12 repelling beads joined by 11 springs into a tree

Classical beads a to l move in three dimensions. Each of the springs ab, bc, bl, cd, cg, ci, ck, de, df, gh, ij has the energy r²/2, and each of the 66 pairs of beads adds 1/r³, r being their distance. Springs can cross. Enclose the lowest energy E₀.

Bounds are rounded outwards (lower ones down, upper ones up), the best c down, and energies in other dimensions up. Unless stated otherwise, gaps come from the printed bounds.

For any w > 0, 1/r³ ≥ m(w) − wr²/2 with m = (5/2)(w/3)^(3/5), and equality at w = 3/r⁵. Giving each pair a weight w leaves Σ m(w) plus a quadratic form in the positions, with the matrix Ω = L − L(w), where L is the springs' graph Laplacian and L(w) that of the weights. So Ω ⪰ 0 proves E₀ ≥ Σ m(w).

Equal weights. The degrees are 1, 3, 5, 3, 1, 1, 2, 1, 2, 1, 1, 1, and det(λ − L) = λ(λ − 1)²(λ² − 3λ + 1)(λ² − 4λ + 1)(λ⁵ − 13λ⁴ + 56λ³ − 97λ² + 63λ − 12). Its lowest nonzero root, 0.2679, must cover the eigenvalue 12w of L(w), so w = 0.02232 (rounded down) and E₀ ≥ 8.71.

Paths. There are 11, 18, 24, 13 pairs at graph distances D = 1, 2, 3, 4. Try w = c/D⁵. By Cauchy–Schwarz a pair's r² is at most D times the sum of r² along a shortest path, so it loads each spring there by c/D⁴, shared equally among such paths. The loads, divided by c, are
bc cd: 1 + 6/16 + 12/81 + 8/256 = 1.5544
cg ci: 1 + 5/16 + 9/81 + 5/256 = 1.4431
ck: 1 + 4/16 + 6/81 = 1.3241
ab bl de df: 1 + 2/16 + 4/81 + 4/256 = 1.19
gh ij: 1 + 1/16 + 4/81 + 5/256 = 1.1314
Loads up to 1 keep Ω ⪰ 0, so c ≈ 0.6433. The unrounded c gives m ≈ 0.9925, 0.1241, 0.0368, 0.0155 and E₀ ≥ 14.23. Testing Ω directly allows c = 0.7568, for 15.69.

Free weights. E is convex in the Gram matrix of the beads, so its minimum in 11 dimensions is easy to find, and its unrounded distances give the best w, here rounded down.
pairs | D | r | w | m | r in 3D
ab bl de df | 1 | 1.317 | 0.756 | 1.0934 | 1.32
bc cd | 1 | 1.465 | 0.444 | 0.7945 | 1.48
cg ci | 1 | 1.412 | 0.534 | 0.8875 | 1.42
ck | 1 | 1.370 | 0.62 | 0.9707 | 1.38
gh ij | 1 | 1.285 | 0.855 | 1.1772 | 1.29
ac ce cf cl | 2 | 2.510 | 0.03 | 0.1577 | 2.54–2.55
al ef | 2 | 2.051 | 0.0826 | 0.2896 | 2.00
bd | 2 | 2.406 | 0.0372 | 0.1795 | 2.66
bg bi dg di | 2 | 2.297 | 0.0469 | 0.2062 | 2.10–2.46
bk dk | 2 | 2.212 | 0.0566 | 0.2309 | 1.99
ch cj | 2 | 2.697 | 0.021 | 0.1273 | 2.71
gi | 2 | 2.207 | 0.0573 | 0.2326 | 2.03
gk ik | 2 | 2.143 | 0.0664 | 0.2541 | 1.94–2.80
ad be bf dl | 3 | 3.290 | 0.00778 | 0.0702 | 3.25–3.90
ag ai eg ei fg fi gl il | 3 | 3.173 | 0.00932 | 0.0782 | 2.97–3.74
ak ek fk kl | 3 | 3.082 | 0.0107 | 0.0850 | 2.83–2.86
bh bj dh dj | 3 | 3.412 | 0.00648 | 0.0629 | 3.16–3.61
gj hi | 3 | 3.306 | 0.00759 | 0.0692 | 3.07–3.10
hk jk | 3 | 3.226 | 0.00858 | 0.0744 | 2.97–4.09
ae af el fl | 4 | 4.046 | 0.00276 | 0.0377 | 3.33–5.07
ah aj eh ej fh fj hl jl | 4 | 4.129 | 0.00249 | 0.0354 | 3.80–4.92
hj | 4 | 4.204 | 0.00228 | 0.0336 | 3.88
Ω has the diagonal 0.084, 0.828, 2.262, 0.828, 0.084, 0.084, 0.349, 0.083, 0.349, 0.083, 0.074, 0.084, and exact elimination finds only the positive pivots 0.08, 0.117, 0.378, 0.527, 0.001, 0.001, 0.157, 0.0007, 0.02, 0.0004, 0.0005. So E₀ ≥ 16.98. Weights of 14 digits (0.01 s) give 17.00, and with the best of 150 descents in 3D,
17.00 ≤ E₀ ≤ 17.19.

Relative to the upper bound, the gap is 49% with equal weights, 17% with paths, 8.7% with the best c and 1.1% with free weights. The relaxed optimum spans 6 dimensions (numerically), with Σx² = 17.2, 13.6, 11.3, 2.96, 2.10, 2.10 along its principal axes. The trial has Σx² = 21.9, 17.6, 11.0. Of the gap, from unrounded values, 0.1% is the quadratic form Ω, and the tangents lose 99.9%, led by the rows of gk (32.3%), ag (9.7%) and bk (8.8%). The best energies found in 1D (43.05) and in 2D (17.89) obey the same bound.